Two equal rooms joined by two doors

The hard box 0 < x < 12, 0 < y < 6 has a thin hard wall at x = 6, open for 1 < y < 2 and 3 < y < 5. Bound the lowest levels of the continuum −∇².

Bounds, including those on the lowest level's shift, are rounded outwards (lower ones down, upper ones up). Gaps and the shift come from the printed numbers.

Without the wall, the first levels are 5π²/144 = 0.3427 and π²/18 = 0.548311. With the doors shut, the first is π²/18 = 0.548311. At energy E, the mode sin qy with q = mπ/6 has κ = √(q² − E), and with unit value at the wall and zero at both ends, its slope drops there by D = 2κ coth 6κ.

Weinstein's method lowers the levels by relaxing ψ = 0 on the wall to the single condition ∫gψ dy = 0. Take g = 1 on (0, 0.75), 5 on (0.75, 1), 8 on (2, 2.25), 5 on (2.25, 2.75), 12 on (2.75, 3), 8 on (5, 5.25) and 1 on (5.25, 6), so that G = ∫g sin qy dy = [1 + 4 cos(3q/4) − 5 cos(q) + 8 cos(2q) − 3 cos(9q/4) + 7 cos(11q/4) − 12 cos(3q) + 8 cos(5q) − 7 cos(21q/4) − cos(6q)]/q. At E = 0.497:

m | κ | D | G | G²/D ≤
1 | 0.47206i | −2.955 | 8.919 | −26.91
2 | 0.7744 | 1.549 | 2.615 | 4.42
3 | 1.4037 | 2.807 | −1.081 | 0.42
4 | 1.972 | 3.944 | −5.461 | 7.57
5 | 2.5213 | 5.043 | 5.553 | 6.12
6 | 3.0615 | 6.123 | 3.836 | 2.41
7 | 3.597 | 7.194 | 0.734 | 0.08
8 | 4.129 | 8.258 | −1.910 | 0.45
9 | 4.6594 | 9.319 | −1.814 | 0.36
10 | 5.188 | 10.38 | 1.468 | 0.21

The later terms add at most 4.29, for a total of at most −0.58. A negative total means that the constraint removes the one level below E, so λ₁ ≥ 0.497. From above, let ψ solve −∇²ψ = Eψ in each room. Across the doors it is piecewise linear, with 0 at the ends and 3 at 1.5, 6 at 3.5, 6 at 4 and 5 at 4.5. Its transform is F = [−6 sin(q) + 12 sin(3q/2) − 6 sin(2q) − 12 sin(3q) + 12 sin(7q/2) + 2 sin(4q) + 8 sin(9q/2) − 10 sin(5q)]/q². At E = 0.509:

m | κ | D | F | F²D ≤
1 | 0.48461i | −4.067 | 8.277 | −278.6
2 | 0.76657 | 1.533 | −4.983 | 38.1
3 | 1.3994 | 2.799 | 0.671 | 1.3
4 | 1.969 | 3.938 | 4.738 | 88.5
5 | 2.519 | 5.038 | −4.023 | 81.6
6 | 3.0595 | 6.119 | −1.621 | 16.1
7 | 3.595 | 7.190 | 0.409 | 1.3
9 | 4.658 | 9.316 | 0.435 | 1.8
10 | 5.187 | 10.37 | 0.053 | 0.1
11 | 5.715 | 11.43 | 1.483 | 25.2

The modes that the table skips have F = 0. The later terms add at most 22.4, for a total of at most −2.2. This has the sign of ∫|∇ψ|² − Eψ², so λ₁ ≤ 0.509. With several functions of each kind the sums become matrices, whose negative eigenvalues count the levels. The first row below starts afresh, with a constant g on each piece of wall and a single hat function in each door, and later rows subdivide these, most finely near the wall's tips. Levels that the first row already fixes to within 0.05% are left out.

functions g, ψ | λ₁ | λ₃ | λ₄ | λ₁'s gap/shift | time
3, 2 | 0.490 to 0.515 | 1.114 to 1.212 | 1.315 to 1.350 | 53% | 0.2 s
10, 8 | 0.4982 to 0.5049 | 1.148 to 1.171 | 1.333 to 1.343 | 14% | 0.2 s
20, 16 | 0.5006 to 0.5024 | 1.156 to 1.163 | 1.336 to 1.339 | 3.8% | 0.4 s
44, 36 | 0.50137 to 0.50152 | 1.159 to 1.160 | 1.337 to 1.338 | 0.32% | 0.8 s

The shift of λ₁ from the shut room is 0.04679 to 0.04695, and the table divides by the first. This shift is also the splitting from the lowest odd state, since that ignores the doors.